Ising network of seven spins with a staggered mode

With Pauli matrices X, Y, Z, and no cut-off on the quanta, whose energy is the unit,
H = h + a†a + gV(a + a†), g = 0.2,
h = 0.25(X₁ + X₂ + X₃ + X₄ + X₅ + X₆ + X₇) + 0.5(Z₁Z₂ + Z₂Z₃ + Z₂Z₄ + Z₂Z₅ + Z₃Z₄ + Z₅Z₆ + Z₅Z₇ + Z₆Z₇),
V = Z₁ − Z₂ + Z₃ + Z₄ + Z₅ − Z₆ − Z₇.
Enclose the lowest energy E.

Bounds are rounded outwards (lower ones down, upper ones up). Gaps come from the printed numbers.

h has the lowest level −2.915. With |A|² = A†A, dropping |a + gV|² leaves h − 0.04V² ≥ −4.269, where
V² = 7 − 2(Z₁Z₂ − Z₁Z₃ − Z₁Z₄ − Z₁Z₅ + Z₁Z₆ + Z₁Z₇ + Z₂Z₃ + Z₂Z₄ + Z₂Z₅ − Z₂Z₆ − Z₂Z₇ − Z₃Z₄ − Z₃Z₅ + Z₃Z₆ + Z₃Z₇ − Z₄Z₅ + Z₄Z₆ + Z₄Z₇ + Z₅Z₆ + Z₅Z₇ − Z₆Z₇).
The bound ignores the commutators
C = [h, V] = −0.5i(Y₁ − Y₂ + Y₃ + Y₄ + Y₅ − Y₆ − Y₇),
D = [V, C] = −X₁ − X₂ − X₃ − X₄ − X₅ − X₆ − X₇,
C†C = 1.75 − 0.5(Y₁Y₂ − Y₁Y₃ − Y₁Y₄ − Y₁Y₅ + Y₁Y₆ + Y₁Y₇ + Y₂Y₃ + Y₂Y₄ + Y₂Y₅ − Y₂Y₆ − Y₂Y₇ − Y₃Y₄ − Y₃Y₅ + Y₃Y₆ + Y₃Y₇ − Y₄Y₅ + Y₄Y₆ + Y₄Y₇ + Y₅Y₆ + Y₅Y₇ − Y₆Y₇).

Eigenstates have ⟨[H, Va]⟩ = ⟨(C − V)a − gV²⟩ = 0. Adding cg times this and its adjoint turns the square into |a + g(1 − c)V − gcC|², and leaves h − g²[(1 + c²)V² − c(1 − c)D + c²C†C]. Its lowest level, a lower bound on E for any c, is at least −4.269 at c = 0.01, −4.268 at 0.02, −4.268 at 0.03, −4.269 at 0.05 and −4.279 at 0.1 (near the best of eleven values tried, 70 ms in all). For c = 0.03 the operator is
h − 0.040036V² + 0.001164D − 0.000036C†C = −0.280315 + 0.248836(X₁ + X₂ + X₃ + X₄ + X₅ + X₆ + X₇) + 0.000018(Y₁Y₂ − Y₁Y₃ − Y₁Y₄ − Y₁Y₅ + Y₁Y₆ + Y₁Y₇ + Y₂Y₃ + Y₂Y₄ + Y₂Y₅ − Y₂Y₆ − Y₂Y₇ − Y₃Y₄ − Y₃Y₅ + Y₃Y₆ + Y₃Y₇ − Y₄Y₅ + Y₄Y₆ + Y₄Y₇ + Y₅Y₆ + Y₅Y₇ − Y₆Y₇) + 0.580072(Z₁Z₂ + Z₂Z₃ + Z₂Z₄ + Z₂Z₅ + Z₅Z₆ + Z₅Z₇) − 0.080072(Z₁Z₃ + Z₁Z₄ + Z₁Z₅ − Z₁Z₆ − Z₁Z₇ + Z₂Z₆ + Z₂Z₇ + Z₃Z₅ − Z₃Z₆ − Z₃Z₇ + Z₄Z₅ − Z₄Z₆ − Z₄Z₇) + 0.419928(Z₃Z₄ + Z₆Z₇).

The adiabatic bound works with the coordinate q = (a + a†)/2 instead. The zero-point energy of an oscillator of frequency κ gives a†a ≥ (1 − κ²)q² − (1 − κ)/2, and what is left can be minimized at each q. The lowest level of h + 0.4qV is concave in q, so it lies above its chords, and its slope is at most 2.8 in size. At q = 0, ±0.2, …, ±1.6 it is at least −2.915, −3.272, −3.695, −4.154, −4.64, −5.144, −5.661, −6.188, −6.721. With κ = 0.15 the worst piece is −2.499 − 2.635q + 0.9775q² − 0.425, at q ≈ 1.348, so E ≥ −4.700. A finer and wider grid gives −4.699 at κ = 0.15, and a coherent state at q = 1.3 gives E ≤ −4.232.

Ritz gives −3.533 with 1 quantum, −3.881 with 2, −4.173 with 4 and −4.24744 with 8. From below, E ≥ x if every 128×128 pivot Fₙ = h + n − x − (n + 1)g²VFₙ₊₁⁻¹V is positive, where a completed square shows Fₙ ≥ n/2 for large n. With that and Ritz at 22 quanta, E is in [−4.2480687, −4.2480686] (0.5 s). Relative to the shift from h's level (≈ 1.33) the gaps are 1.6% (square), 1.5% (commutator) and 34% (adiabatic).

uncertified means | h | V² | D | C†C
lowest level at c = 0 | −2.55 | 42.95 | 2.39 | 1.64
at c = 0.03 | −2.55 | 43.01 | 2.38 | 1.64
Ritz state, with ⟨a†a⟩ ≈ 1.7 | −2.52 | 43.55 | 2.23 | 1.75

As g varies, with the lower bounds on the left:
g | square | commutator (c) | adiabatic (κ) | E | coherent state
0.05 | −2.970 | −2.970 (0.1) | −3.141 (0.75) | [−2.967, −2.966] | −2.944
0.1 | −3.161 | −3.160 (0.05) | −3.469 (0.5) | [−3.148, −3.147] | −3.123
0.15 | −3.567 | −3.566 (0.05) | −3.954 (0.25) | [−3.546, −3.545] | −3.522
0.2 | −4.269 | −4.268 (0.03) | −4.699 (0.15) | [−4.249, −4.248] | −4.232
0.3 | −6.568 | −6.567 (0.01) | −7.034 (0.05) | [−6.553, −6.552] | −6.546
0.4 | −9.936 | −9.935 (0.01) | −10.418 (0.05) | [−9.925, −9.924] | −9.922